One electron on the bare nuclei of C₃H₄F₃P (SMILES FC(F)(F)/C=C/P)

The 11 nuclei of C₃H₄F₃P are fixed by this idealized Z-matrix, in bohr and degrees:
F1
C2 F1 2.55
F3 C2 2.55 F1 107
F4 C2 2.55 F1 107 F3 115
C5 C2 2.8 F1 111 F3 −120
C6 C5 2.55 C2 125 F1 −120
P7 C6 3.5 C5 120 C2 180
H8 C5 2.05 C2 114 F1 60
H9 C6 2.05 C5 120 C2 0
H10 P7 2.7 C6 99 C5 55
H11 P7 2.7 C6 99 C5 155
One nonrelativistic electron in ℝ³ has H = −½Δ − Σ Zᵢ/rᵢ in atomic units. We enclose the deepest levels of this ion, C₃H₄F₃P⁶³⁺.

Bounds are rounded outwards (lower ones down, upper ones up). Percentages come from the printed numbers.

Near a nucleus Z, the other 10 attract by Φ + U₁ + U₂ + …, where the multipole Uₗ has the angular mean square (Mₗrˡ)²/(2l+1), so M₁ is the field. Its 1s level should be near e = −Z²/2 − Φ. Distances are shown rounded, but all sums use them unrounded.
F1: Φ = 6/2.55 + 2×9/4.10 + 6/4.41 + 6/6.47 + 15/9.39 + 1/5.04 + 1/7.02 + 1/10.0 + 1/11.2 ≈ 11.160, so e ≈ −51.660. The fields, 0.92 from C2, 0.54 from F3, 0.54 from F4, 0.31 from C5 and 6 more, combine to M₁ = 2.31; M₂ = 0.532 and M₃ = 0.149.
F3: Φ = 9/4.10 + 6/2.55 + 9/4.11 + 6/4.38 + 6/6.46 + 15/9.37 + 1/4.98 + 1/7.04 + 1/9.03 + 1/10.8 ≈ 11.181, so e ≈ −51.681. The fields, 0.92 from C2, 0.54 from F1, 0.53 from F4, 0.31 from C5 and 6 more, combine to M₁ = 2.31; M₂ = 0.530 and M₃ = 0.149.
F4: Φ = 9/4.10 + 6/2.55 + 9/4.11 + 6/4.49 + 6/5.31 + 15/8.80 + 1/6.28 + 1/4.72 + 1/9.56 + 1/9.66 ≈ 11.486, so e ≈ −51.986. The fields, 0.92 from C2, 0.54 from F1, 0.53 from F3, 0.30 from C5 and 6 more, combine to M₁ = 2.26; M₂ = 0.506 and M₃ = 0.148.
P7: Φ = 9/9.39 + 6/7.95 + 9/9.37 + 9/8.80 + 6/5.26 + 6/3.5 + 1/5.51 + 1/4.86 + 2×1/2.7 ≈ 7.679, so e ≈ −120.179. The fields, 0.49 from C6, 0.22 from C5, 0.14 from H10, 0.14 from H11 and 6 more, combine to M₁ = 1.12; M₂ = 0.180 and M₃ = 0.064.

Cutting space into disjoint balls and their exterior, with Neumann conditions, lowers every level. For a nucleus alone in a ball of radius d, the slopes of hydrogen's regular s and p solutions at Zd give floors, in units of Z²: P (d = 1) has its first two levels above −0.501×225 and −0.126×225; F (d = 1) has its first two levels above −0.501×81 and −0.149×81; C (d = 0.7) has no level under −0.522×36; H (d = 0.6) has no level under −2.557. In C2's ball the others attract by at most Σ Z/(distance − 0.7) ≈ 3×9/1.85 + 6/2.1 + 6/4.05 + 15/7.25 + 1/3.39 + 1/4.51 + 1/7.63 + 1/8.72, which rounds up to 21.8. The exterior's potential is harmonic, so it is lowest on some ball's surface. For each ball, here are that attraction, the floors under its first two levels, and the floor under the potential on its surface.
ball | others | first | second | surface
F1, F3 | 15.0 | −55.6 | −27.1 | −24.0
C2 | 21.8 | −40.6 | – | −30.4
F4 | 15.4 | −56.0 | −27.5 | −24.4
C5 | 18.1 | −36.9 | – | −26.7
C6 | 16.7 | −35.5 | – | −25.3
P7 | 9.7 | −122.5 | −38.1 | −24.7
H8 (the worst H) | 16.9 | −19.5 | – | −18.6
So at most 4 levels lie under ρ = −40.6, set by C2's first level, and the ground energy is at least −122.5, against −2048 for the united atom. The balls tried give no ρ a full hartree above the 1s levels of C, so those aren't enclosed.

With that count, Temple's lower bound lies about σ²/(−40.6 − e) under the energy of a trial function with variance σ². A plain 1s has σ² ≈ M₁²/Z² + 9M₂²/2Z⁴ + 45M₃²/Z⁶. The factor 1 + Σ Uₗ(1/(lZ²) + r/((l+1)Z)), over l ≤ L, cancels those multipoles and gains about 9M₁²/4Z⁴ + 15M₂²/2Z⁶ + 525M₃²/8Z⁸.
F1: σ² ≈ 2.31²/81 + 0.532²/1458 + 0.149²/11810 ≈ 0.066, and with every remainder bounded it is at most 0.067, costing 0.067/11.1 = 0.0060. Polarizing gains 0.0018 + 4.0×10⁻⁶ + 3.4×10⁻⁸, and leaves σ² ≤ 0.00032, 2.9×10⁻⁵, 2.6×10⁻⁵ for L = 1, 2, 3.
F3: σ² ≈ 2.31²/81 + 0.530²/1458 + 0.149²/11810 ≈ 0.066, and with every remainder bounded it is at most 0.066, costing 0.066/11.1 = 0.0059. Polarizing gains 0.0018 + 4.0×10⁻⁶ + 3.4×10⁻⁸, and leaves σ² ≤ 0.00031, 2.8×10⁻⁵, 2.5×10⁻⁵ for L = 1, 2, 3.
F4: σ² ≈ 2.26²/81 + 0.506²/1458 + 0.148²/11810 ≈ 0.063, and with every remainder bounded it is at most 0.064, costing 0.064/11.4 = 0.0056. Polarizing gains 0.0018 + 3.6×10⁻⁶ + 3.3×10⁻⁸, and leaves σ² ≤ 0.00029, 2.6×10⁻⁵, 2.3×10⁻⁵ for L = 1, 2, 3.
P7: σ² ≈ 1.12²/225 + 0.180²/11250 + 0.064²/253125 ≈ 0.0056, and with every remainder bounded it is at most 0.0056, costing 0.0056/79.6 = 7.0×10⁻⁵. Polarizing gains 5.6×10⁻⁵ + 2.1×10⁻⁸ + 1.0×10⁻¹⁰, and leaves σ² ≤ 3.3×10⁻⁶, 4.0×10⁻⁸, 2.3×10⁻⁸ for L = 1, 2, 3.

Lehmann's method treats the 4 functions together: if (H−λ)(H−ρ) is negative on the span of m of them, m levels lie between λ and ρ. Terms between sites are bounded by Cauchy–Schwarz. This and Ritz's upper bounds take 0.5 s of interval arithmetic. The table has each level's enclosure without polarization, its widths before rounding as L grows, and the best enclosure.
level | near | L=0 | widths at L=1, 2, 3 | best | width/Φ
1 | P7 | [−120.179068, −120.178996] | 4×10⁻⁸, 5×10⁻¹⁰, 3×10⁻¹⁰ | [−120.179052633, −120.179052631] | 3×10⁻⁸%
2 | F4 | [−51.9915, −51.9859] | 2×10⁻⁵, 2×10⁻⁶, 2×10⁻⁶ | [−51.987689, −51.987686] | 3×10⁻⁵%
3 | F3 | [−51.6875, −51.6814] | 3×10⁻⁵, 2×10⁻⁶, 2×10⁻⁶ | [−51.683274, −51.683271] | 3×10⁻⁵%
4 | F1 | [−51.6658, −51.6596] | 3×10⁻⁵, 2×10⁻⁶, 2×10⁻⁶ | [−51.661531, −51.661528] | 3×10⁻⁵%

The F levels spread over at least 0.326, from F4 up to F1. To more digits F1's e is in [−51.6596892, −51.6596891], so level 4 lies between 0.00183 and 0.00185 below it. The balls' −122.5 was 1.9% too low.